Partition function of an Ising ferromagnet on the complete graph of 8 sites

Spins σ = ±1 on sites a to h have H = −ΣJσσ′ over 28 bonds.
J = 1: ab, ac, ad, ae, af, ag, ah, bc, bd, be, bf, bg, bh, cd, ce, cf, cg, ch, de, df, dg, dh, ef, eg, eh, fg, fh, gh
Bound ln Z at kT = 4.

Bounds are rounded outwards (lower ones down, upper ones up), and the gaps between them come from the printed numbers.

As a trial state, keep only the tree ah, bh, ch, dh, eh, fh, gh. Correlations multiply along it, with t = tanh(1/4) = 0.2449, so the other bonds' J⟨σσ⟩ are: ab via h, t²; ac via h, t²; ad via h, t²; ae via h, t²; af via h, t²; ag via h, t²; bc via h, t²; bd via h, t²; be via h, t²; bf via h, t²; bg via h, t²; cd via h, t²; ce via h, t²; cf via h, t²; cg via h, t²; de via h, t²; df via h, t²; dg via h, t²; ef via h, t²; eg via h, t²; fg via h, t². Gibbs–Bogoliubov adds (21t²)/T to 8 ln 2 + 7 ln cosh(1/4), so ln Z ≥ 6.076. Retuning the tree's correlations gives 7.923, with gh moving most, to 0.93.

If a random tree contains each bond with probability ρ, then H is the mean of tree models with couplings J/ρ, and convexity bounds ln Z from above. With the four trees
ac, ad, bc, be, bg, ch, fh
ah, bd, ce, dh, ef, eg, gh
af, bf, cd, de, dg, eh, fg
ab, ae, ag, bh, cf, cg, df
equally likely, ln Z ≤ 8 ln 2 + 7 ln cosh(1) ≤ 8.582. Over all 262,144 spanning trees, ρ is the effective resistance: 1/4 on every bond. That gives 8.582.

Any n sites can hold Σρ ≤ n − 1, and within that limit the best ρ evens out |J|/ρ. The densest part is the whole graph, with Σ|J| = 28 for seven tree bonds. So ln Z ≤ 8 ln 2 + 7 ln cosh(1) ≤ 8.582, whatever the signs.

Splitting Z by the relative signs of some spins merges them into one, which feels the sum of their fields. Each line bounds one branch's ln Z with its own best ρ, after any constant ΣJσσ′/T among the merged spins.
a = b: field 2c + 2d + 2e + 2f + 2g + 2h; 1/4 + 7 ln 2 + 6 ln cosh(9/8) ≤ 8.295
a = −b: field 0; −1/4 + 7 ln 2 + 5 ln cosh(3/4) ≤ 5.894
a = b = c: field 3d + 3e + 3f + 3g + 3h; 3/4 + 6 ln 2 + 5 ln cosh(5/4) ≤ 8.088
a = b = −c: field d + e + f + g + h; −1/4 + 6 ln 2 + 5 ln cosh(3/4) ≤ 5.201
a = −b = c: field d + e + f + g + h; −1/4 + 6 ln 2 + 5 ln cosh(3/4) ≤ 5.201
a = −b = −c: field −d − e − f − g − h; −1/4 + 6 ln 2 + 5 ln cosh(3/4) ≤ 5.201
a = b = c = d: field 4e + 4f + 4g + 4h; 3/2 + 5 ln 2 + 4 ln cosh(11/8) ≤ 7.9411
a = b = c = −d: field 2e + 2f + 2g + 2h; 5 ln 2 + 4 ln cosh(7/8) ≤ 4.8341
a = b = −c = d: field 2e + 2f + 2g + 2h; 5 ln 2 + 4 ln cosh(7/8) ≤ 4.8341
a = b = −c = −d: field 0; −1/2 + 5 ln 2 + 3 ln cosh(1/2) ≤ 3.3261
a = −b = c = d: field 2e + 2f + 2g + 2h; 5 ln 2 + 4 ln cosh(7/8) ≤ 4.8341
a = −b = c = −d: field 0; −1/2 + 5 ln 2 + 3 ln cosh(1/2) ≤ 3.3261
a = −b = −c = d: field 0; −1/2 + 5 ln 2 + 3 ln cosh(1/2) ≤ 3.3261
a = −b = −c = −d: field −2e − 2f − 2g − 2h; 5 ln 2 + 4 ln cosh(7/8) ≤ 4.8341
The table sums Z over these branches and those of further splits, giving each its own retuned tree for the lower bound. The spins are picked greedily for the upper bound, in an untimed search. Gaps are relative to ln Z − 8 ln 2, which by enumeration is 2.451.
spins merged | ln Z ≥ | ln Z ≤ | gap | time
ab | 7.959 | 8.382 | 17% | 0.06 s
abc | 7.969 | 8.243 | 11% | 0.1 s
abcd | 7.983 | 8.131 | 6.0% | 0.2 s
abcde | 7.988 | 8.059 | 2.9% | 0.3 s

Of 56 rings of 3 bonds, none is frustrated; of 210 rings of 4 bonds, none is frustrated. Enumeration gives the levels −28 (×2), −14 (×16), −4 (×56), 2 (×112), … and ln Z = 7.996. Bethe's choice ρ = 1 gives 6.411, which the bounds already show to be too low. At other temperatures, without branching, ln Z is bounded as follows.
T | tree ≥ | exact | reweighted ≤
16 | 5.56 | 5.62 | 5.77
8 | 5.73 | 5.94 | 6.39
2 | 14.69 | 14.70 | 14.83
1 | 28.69 | 28.69 | 28.70